Necessary and sufficient conditions for the well r(1 + r)e^(−r) to bind

In the continuum in three dimensions, H = −∇² − g v(r) (ħ = 1, mass ½), with v(r) = r(1 + r)e^(−r). For angular momenta ℓ = 0, 1, 2, 4, 6, 7 and 8, bound the coupling at which the first bound state appears.

Bounds and their coefficients are rounded outwards (lower bounds down, sufficient couplings up). The table of lower bounds and the errors come from the printed numbers.

With t = ln r and λ = ℓ + ½, a sector binds exactly when some w(t), which stands for √r times the radial function, has ∫(w′² + λ²w²) dt < g∫q w² dt, where q = r²v. Hölder's inequality and the sharp Sobolev inequality on the line then require g^p I(p) ≥ C(2λ)^(2p−1), with I(p) = ∫q^p dt and C = p^p Γ(p)²/((p − 1)^(p−1) Γ(2p)) (Glaser–Martin–Grosse–Thirring). p = 1 is Bargmann's condition.

I(1) = ∫ [(r² + r³)e^(−r)] dr = 2 + 6 = 8, so g ≥ λ/4
I(5/4) = ∫ r^(11/4) (1 + r)^(5/4) e^(−5r/4) dr ≈ 11.0781, so g ≥ 0.37652λ^(6/5)
I(3/2) = ∫ r^(7/2) (1 + r)^(3/2) e^(−3r/2) dr ≈ 15.6901, so g ≥ 0.40747λ^(4/3)
I(2) = ∫ [(r⁵ + 2r⁶ + r⁷)e^(−2r)] dr = 15/8 + 45/4 + 315/16 = 525/16 = 32.8125, so g ≥ 0.40316λ^(3/2)
I(3) = ∫ [(r⁸ + 3r⁹ + 3r¹⁰ + r¹¹)e^(−3r)] dr = 4480/2187 + 4480/243 + 44800/729 + 492800/6561 = 1030400/6561 ≈ 157.049, so g ≥ 0.35790λ^(5/3)
I(4) = ∫ [(r¹¹ + 4r¹² + 6r¹³ + 4r¹⁴ + r¹⁵)e^(−4r)] dr ≈ 799.346, so g ≥ 0.32270λ^(7/4)
I(6) = ∫ [(r¹⁷ + 6r¹⁸ + 15r¹⁹ + 20r²⁰ + 15r²¹ + 6r²² + r²³)e^(−6r)] dr ≈ 22601.7, so g ≥ 0.28059λ^(11/6)
p → ∞ is Hardy's bound. q peaks at r ≈ 3.79, where dq/dr = r²(3 + 3r − r²)e^(−r) vanishes, and q ≤ 19403/3293 gives g ≥ 0.16971λ².

The resulting lower bounds on g are:
ℓ | p = 1 | 5/4 | 3/2 | 2 | 3 | 4 | 6 | ∞
0 | 0.125 | 0.1638 | 0.1617 | 0.142 | 0.112 | 0.0959 | 0.0787 | 0.0424
1 | 0.375 | 0.612 | 0.699 | 0.7406 | 0.703 | 0.656 | 0.590 | 0.381
2 | 0.625 | 1.13 | 1.38 | 1.593 | 1.6481 | 1.603 | 1.50 | 1.06
4 | 1.12 | 2.28 | 3.02 | 3.84 | 4.38 | 4.4866 | 4.422 | 3.43
6 | 1.62 | 3.55 | 4.94 | 6.68 | 8.10 | 8.53 | 8.6778 | 7.17
7 | 1.87 | 4.22 | 5.98 | 8.28 | 10.2 | 10.96 | 11.281 | 9.54
8 | 2.12 | 4.91 | 7.06 | 9.99 | 12.6 | 13.65 | 14.190 | 12.2

Martin's s-wave condition is g² ∫v dr ∫r²v dr ≥ 1. Here ∫v dr = 1 + 2 = 3 and ∫r²v dr = 6 + 24 = 30, so g ≥ 0.105.

Any trial w gives a sufficient coupling, the left side's integral over the right's. Calogero's has a kink at r = R, and the Sobolev optimizers are smooth.
ℓ = 0: √min(r/R, R/r) with R = 3.5 gives 1/5.3985, or 0.186. √sech(ln(r/3.4)) gives (3π/8)/7.05287, or 0.1671.
ℓ = 1: min(r/R, R/r)^(3/2) with R = 3.6 gives 3/3.0939, or 0.970. sech(3 ln(r/3.5)/2) gives 4/5.37866, or 0.74368.
ℓ = 2: min(r/R, R/r)^(5/2) with R = 3.7 gives 5/2.1070, or 2.38. sech²(5 ln(r/3.6)/4) gives 8/4.82119, or 1.6594.
ℓ = 4: min(r/R, R/r)^(9/2) with R = 3.7 gives 9/1.2568, or 7.17. sech³(3 ln(r/3.7)/2) gives (576/35)/3.66027, or 4.4962.
ℓ = 6: min(r/R, R/r)^(13/2) with R = 3.8 gives 13/0.88806, or 14.64. sech⁵(13 ln(r/3.7)/10) gives (6656/231)/3.31544, or 8.6909.
ℓ = 7: min(r/R, R/r)^(15/2) with R = 3.8 gives 15/0.77346, or 19.4. sech⁵(3 ln(r/3.7)/2) gives (2560/77)/2.94309, or 11.2966.
ℓ = 8: min(r/R, R/r)^(17/2) with R = 3.8 gives 17/0.68476, or 24.9. sech⁵(17 ln(r/3.7)/10) gives (8704/231)/2.64060, or 14.270.

A validated node count gives the true thresholds, and relative errors are measured from the middle of its interval. The table has them for the better upper bound and for the best finite p above. Its last columns share out the latter's loss, unless that is negligible, between the two inequalities, in the true state (uncertified).
ℓ | between | upper bound's error | p | its error | Hölder's share | Sobolev's
0 | 0.16538 and 0.16539 | 1.0% | 5/4 | 0.96% | 69% | 31%
1 | 0.743035 and 0.743036 | 0.087% | 2 | 0.33% | 81% | 19%
2 | 1.65528 and 1.65529 | 0.25% | 3 | 0.43% | 67% | 33%
4 | 4.49284 and 4.49285 | 0.075% | 4 | 0.14% | 70% | 30%
6 | 8.68565 and 8.68566 | 0.060% | 6 | 0.090% | 64% | 36%
7 | 11.29083 and 11.29084 | 0.051% | 6 | 0.087% | 64% | 36%
8 | 14.2352 and 14.2353 | 0.24% | 6 | 0.32% | 56% | 44%